Replacing the long-range repulsion in a 10-dot piece of the triangular lattice by a short-range lower bound

The dots, with one orbital each, lie on a triangular grid:

   1
 2   3
   4       5   6
     7   8   9
  10

The 13 nearest-neighbour bonds are 1–2–3–4, 5–6, 7–8–9, 1–3, 2–4, 4–7, 5–8, 5–9, 6–9 and 7–10. The Hamiltonian is H = −t Σ hᵢⱼ + U Σ nᵢ↑nᵢ↓ + Σ Vᵢⱼnᵢnⱼ, where hᵢⱼ = Σσ (c†ᵢσ cⱼσ + h.c.) hops along a bond. Here t = 1 and U = 20, so energies are in units of t. The last sum has each pair of dots once. At r spacings apart, Vᵢⱼ is 6/r rounded to 0.01.

E₀ is the lowest energy of this finite extended Hubbard model with three electrons. How much of the repulsion can a short-range model keep, while staying below it as an operator?

Bounds are rounded outwards (lower ones down, upper ones up), and the uniform repulsion W is rounded down. Errors come from the printed numbers.

Up to one-body terms the repulsion is ½Σᵢⱼ Vᵢⱼnᵢnⱼ, with Vᵢᵢ = U. Its rows for inequivalent dots are:
dot 1: 20.00, 6.00, 6.00, 3.46, 2.27, 1.73, 2.27, 2.00, 1.66, 1.73
dot 2: 6.00, 20.00, 6.00, 6.00, 2.27, 1.66, 3.00, 2.27, 1.73, 2.27
dot 3: 6.00, 6.00, 20.00, 6.00, 3.46, 2.27, 3.46, 3.00, 2.27, 2.27
dot 4: 3.46, 6.00, 6.00, 20.00, 3.00, 2.00, 6.00, 3.46, 2.27, 3.46
dot 7: 2.27, 3.00, 3.46, 6.00, 3.46, 2.27, 20.00, 6.00, 3.00, 6.00
dot 10: 1.73, 2.27, 2.27, 3.46, 2.27, 1.73, 6.00, 3.46, 2.27, 20.00

Put xᵢ = nᵢ − ρᵢ, with ρ = (0.4, 0.33, 0.21, 0.08, 0.21, 0.4, 0.26, 0.08, 0.33, 0.7) rounded from the symmetry-averaged density of H's numerical ground state, so that Σxᵢ = 0; all eigenvalues below are on such neutral vectors. If V − W is positive semidefinite on them, dropping ½x·(V − W)x can only lower the energy. This is Onsager's argument, and it leaves the repulsion W and a one-body potential. The simpler model's ground state, tried in the full H, also gives an upper bound. A uniform on-site W can be as large as V's least eigenvalue, 11.717, whose charge pattern is (0.16, −0.24, −0.17, 0.45, −0.17, 0.16, −0.58, 0.45, −0.24, 0.18). With W = 11.71, the dropped term's mean in H's numerical ground state is spread over V's eigenvectors as follows.

eigenvalue v | ⟨x²⟩ along it | ½(v − 11.71)⟨x²⟩
11.717 | 0.2093 | 0.001
12.497 | 0.2405 | 0.095
13.582 | 0.2680 | 0.251
13.602 | 0.3612 | 0.342
14.302 | 0.2661 | 0.345
15.872 | 0.2010 | 0.418
16.635 | 0.2178 | 0.536
22.292 | 0.0392 | 0.207
27.669 | 0.0076 | 0.061

A small semidefinite program then chooses, for each of three ranges, a W that is positive semidefinite on neutral vectors and makes that mean nearly least, and V − W ⪰ 0 is checked exactly after rounding. The table has one entry of each symmetry class where some W isn't 0.

dot or pair | V | W on-site | W up to one bond | W up to two bonds
1 | 20.00 | 13.22 | 16.96 | 17.98
2 | 20.00 | 13.35 | 16.57 | 17.66
3 | 20.00 | 13.22 | 15.18 | 16.16
4 | 20.00 | 8.80 | 14.89 | 16.90
7 | 20.00 | 10.53 | 14.00 | 15.54
10 | 20.00 | 15.95 | 16.66 | 16.52
1–2 | 6.00 | 0 | 2.86 | 3.93
1–3 | 6.00 | 0 | 2.41 | 3.41
2–3 | 6.00 | 0 | 2.22 | 3.26
2–4 | 6.00 | 0 | 2.06 | 3.48
3–4 | 6.00 | 0 | 1.51 | 2.80
4–7 | 6.00 | 0 | 1.29 | 2.60
7–10 | 6.00 | 0 | 1.71 | 2.05
1–4 | 3.46 | 0 | 0 | 1.29
2–7 | 3.00 | 0 | 0 | 0.19
3–7 | 3.46 | 0 | 0 | 0.56
4–8 | 3.46 | 0 | 0 | 0.47
4–10 | 3.46 | 0 | 0 | 0.64

Each interacting model's energy is certified by Cholesky factorization in every spin sector, in about 0.03 s. The best determinant found, with Sᶻ = 3/2, gives 1.0204, which is 0.0434 above the last row's upper bound. Errors are measured from that bound, as shares of this correlation energy.

W | largest eigenvalue of V − W | dropped term's mean in H's state | Σ⟨nᵢ↑nᵢ↓⟩ in the simpler model | E₀ ≥ | E₀ ≤ | lower bound's error
none (Hartree) | 27.67 | 12.857 | 0.39 | −20.3136 | 10.2894 | 49057%
uniform on-site | 15.96 | 2.256 | 0.03 | −2.5413 | 2.8950 | 8107%
on-site | 15.35 | 1.161 | 0.03 | −1.4567 | 2.9567 | 5608%
up to one bond | 5.99 | 0.279 | 0.002 | 0.6647 | 1.0246 | 720%
up to two bonds | 2.71 | 0.192 | 0.001 | 0.7735 | 0.9910 | 469%
all of V | 0.00 | 0.000 | 0.0008 | 0.9769 | 0.9770 | –

A lower bound loses the dropped mean plus whatever the simpler model gains by relaxing: in the row “on-site”, 1.161 + 1.2727 = 2.4337. Cutting V off in the fluctuations x, while keeping the one-body potential, isn't safe. Taking U alone or U and the bonds' Vᵢⱼ as W leaves least eigenvalues of −8.28 and −8.37 in V − W, and gives energies of about 5.612 and 1.111, both above E₀.